Pair creation of bosons on a tree of six sites

The a are boson annihilation operators. Enclose the lowest eigenvalue E₀ of
  (a) H = 5a₁†a₁ + 4a₂†a₂ + 5a₃†a₃ + 4a₄†a₄ + 5a₅†a₅ + 5a₆†a₆ + (a₁a₂ + a₂a₃ + 2a₂a₄ + a₄a₅ + a₄a₆ + h.c.)
  (b) H = 11a₁†a₁ + 11a₂†a₂ + 11a₃†a₃ + 11a₄†a₄ + 11a₅†a₅ + 11a₆†a₆ + (4a₁a₂ + 4a₂a₃ + 4a₂a₄ + 4a₄a₅ + 4a₄a₆ + h.c.)
  (c) H = 8a₁†a₁ + 8a₂†a₂ + 8a₃†a₃ + 6a₄†a₄ + 6a₅†a₅ + 6a₆†a₆ + (a₁a₂ + a₂a₃ + 2a₂a₄ + 2a₄a₅ + 3a₄a₆ + h.c.)

Bounds are rounded outwards (lower ones down, upper ones up). Percentages come from the rounded numbers as printed.

(a) Write |A|² for A†A, and share each pair term between the squares of its two sites:
  |8a₁ + a₂†|² = 1 + 64a₁†a₁ + a₂†a₂ + (8a₁a₂ + h.c.)
  |a₁† + 6a₂ + a₃† + 2a₄†|² = 6 + a₁†a₁ + 36a₂†a₂ + a₃†a₃ + 4a₄†a₄ + (6a₁a₂ + a₃†a₁ + 2a₄†a₁ + 6a₂a₃ + 12a₂a₄ + 2a₄†a₃ + h.c.)
  |a₂† + 8a₃|² = 1 + a₂†a₂ + 64a₃†a₃ + (8a₂a₃ + h.c.)
  |2a₂† + 6a₄ + a₅† + a₆†|² = 6 + 4a₂†a₂ + 36a₄†a₄ + a₅†a₅ + a₆†a₆ + (12a₂a₄ + 2a₅†a₂ + 2a₆†a₂ + 6a₄a₅ + 6a₄a₆ + a₆†a₅ + h.c.)
  |a₄† + 8a₅|² = 1 + a₄†a₄ + 64a₅†a₅ + (8a₄a₅ + h.c.)
  |a₄† + 8a₆|² = 1 + a₄†a₄ + 64a₆†a₆ + (8a₄a₆ + h.c.)
Subtracting these from H with weights 1/16, 1/12, 1/16, 1/12, 1/16, 1/16 leaves R, where
  24R = −30 + 22a₁†a₁ + 13a₂†a₂ + 22a₃†a₃ + 13a₄†a₄ + 22a₅†a₅ + 22a₆†a₆ − (2a₃†a₁ + 4a₄†a₁ + 4a₅†a₂ + 4a₆†a₂ + 4a₄†a₃ + 2a₆†a₅ + h.c.).
Its quadratic part is diagonally dominant, hence nonnegative, so E₀ ≥ −5/4 = −1.25.

For an upper bound, take (9 − a₁†a₂† − a₂†a₃† − 2a₂†a₄† − a₄†a₅† − a₄†a₆†)|0⟩. With amplitudes v₀ and vᵢⱼ, pair couplings g and frequencies ω, the energy is 2v₀Σ gᵢⱼvᵢⱼ + Σ (ωᵢ + ωⱼ)vᵢⱼ² over the squared norm. So ⟨H⟩ = [18·(−8) + 9 + 9 + 8·4 + 9 + 9]/89 = −76/89 ≤ −0.8539.

Hence −1.25 ≤ E₀ ≤ −0.8539, a gap of 46% of the trial energy's depth below the vacuum (at 0). Numerically (uncertified) E₀ ≈ −1.0670, so the upper bound has 54% of the slack.

(b) Take
  |9a₁ + 2a₂†|² = 4 + 81a₁†a₁ + 4a₂†a₂ + (18a₁a₂ + h.c.)
  |2a₁† + 9a₂ + 2a₃† + 2a₄†|² = 12 + 4a₁†a₁ + 81a₂†a₂ + 4a₃†a₃ + 4a₄†a₄ + (18a₁a₂ + 4a₃†a₁ + 4a₄†a₁ + 18a₂a₃ + 18a₂a₄ + 4a₄†a₃ + h.c.)
  |2a₂† + 9a₃|² = 4 + 4a₂†a₂ + 81a₃†a₃ + (18a₂a₃ + h.c.)
  |2a₂† + 9a₄ + 2a₅† + 2a₆†|² = 12 + 4a₂†a₂ + 81a₄†a₄ + 4a₅†a₅ + 4a₆†a₆ + (18a₂a₄ + 4a₅†a₂ + 4a₆†a₂ + 18a₄a₅ + 18a₄a₆ + 4a₆†a₅ + h.c.)
  |2a₄† + 9a₅|² = 4 + 4a₄†a₄ + 81a₅†a₅ + (18a₄a₅ + h.c.)
  |2a₄† + 9a₆|² = 4 + 4a₄†a₄ + 81a₆†a₆ + (18a₄a₆ + h.c.)
Subtracting these from H with weights 1/9, 1/9, 1/9, 1/9, 1/9, 1/9 leaves R, where
  9R = −40 + 14a₁†a₁ + 6a₂†a₂ + 14a₃†a₃ + 6a₄†a₄ + 14a₅†a₅ + 14a₆†a₆ − (4a₃†a₁ + 4a₄†a₁ + 4a₅†a₂ + 4a₆†a₂ + 4a₄†a₃ + 4a₆†a₅ + h.c.).
The quadratic part of 9R is (2/3)|3a₂ − 2a₅ − 2a₆|² + (2/51)|17a₅ − 10a₆|² + (126/17)|a₆|² + (2/3)|−2a₁ − 2a₃ + 3a₄|² + (2/51)|17a₁ − 10a₃|² + (126/17)|a₃|², so E₀ ≥ −40/9 ≥ −4.4445.

For an upper bound, take (13 − 2a₁†a₂† − 2a₂†a₃† − 2a₂†a₄† − 2a₄†a₅† − 2a₄†a₆†)|0⟩. So ⟨H⟩ = [26·(−40) + 22·4 + 22·4 + 22·4 + 22·4 + 22·4]/189 = −200/63 ≤ −3.1746.

Hence −4.4445 ≤ E₀ ≤ −3.1746, a gap of 40% of the trial energy's depth below the vacuum (at 0). Numerically E₀ ≈ −4.2032, so the upper bound has 81% of the slack.

(c) Take
  |14a₁ + a₂†|² = 1 + 196a₁†a₁ + a₂†a₂ + (14a₁a₂ + h.c.)
  |a₁† + 14a₂ + a₃† + 2a₄†|² = 6 + a₁†a₁ + 196a₂†a₂ + a₃†a₃ + 4a₄†a₄ + (14a₁a₂ + a₃†a₁ + 2a₄†a₁ + 14a₂a₃ + 28a₂a₄ + 2a₄†a₃ + h.c.)
  |a₂† + 14a₃|² = 1 + a₂†a₂ + 196a₃†a₃ + (14a₂a₃ + h.c.)
  |2a₂† + 10a₄ + 2a₅† + 3a₆†|² = 17 + 4a₂†a₂ + 100a₄†a₄ + 4a₅†a₅ + 9a₆†a₆ + (20a₂a₄ + 4a₅†a₂ + 6a₆†a₂ + 20a₄a₅ + 30a₄a₆ + 6a₆†a₅ + h.c.)
  |a₄† + 5a₅|² = 1 + a₄†a₄ + 25a₅†a₅ + (5a₄a₅ + h.c.)
  |3a₄† + 10a₆|² = 9 + 9a₄†a₄ + 100a₆†a₆ + (30a₄a₆ + h.c.)
Subtracting these from H with weights 1/28, 1/28, 1/28, 1/20, 1/5, 1/20 leaves R, where
  140R = −250 + 135a₁†a₁ + 102a₂†a₂ + 135a₃†a₃ + 29a₄†a₄ + 112a₅†a₅ + 77a₆†a₆ − (5a₃†a₁ + 10a₄†a₁ + 28a₅†a₂ + 42a₆†a₂ + 10a₄†a₃ + 42a₆†a₅ + h.c.).
The quadratic part of 140R is (7/4)|−2a₂ + 8a₅ − 3a₆|² + (5/4)|−6a₂ + 7a₆|² + 50|a₂|² + (5/27)|27a₁ − a₃ − 2a₄|² + (280/351)|13a₃ − a₄|² + (357/13)|a₄|², so E₀ ≥ −25/14 ≥ −1.7858.

For an upper bound, take (14 − a₁†a₂† − a₂†a₃† − 2a₂†a₄† − 2a₄†a₅† − 3a₄†a₆†)|0⟩. So ⟨H⟩ = [28·(−19) + 16 + 16 + 14·4 + 12·4 + 12·9]/215 = −288/215 ≤ −1.3395.

Hence −1.7858 ≤ E₀ ≤ −1.3395, a gap of 33% of the trial energy's depth below the vacuum (at 0). Numerically E₀ ≈ −1.7012, so the upper bound has 81% of the slack.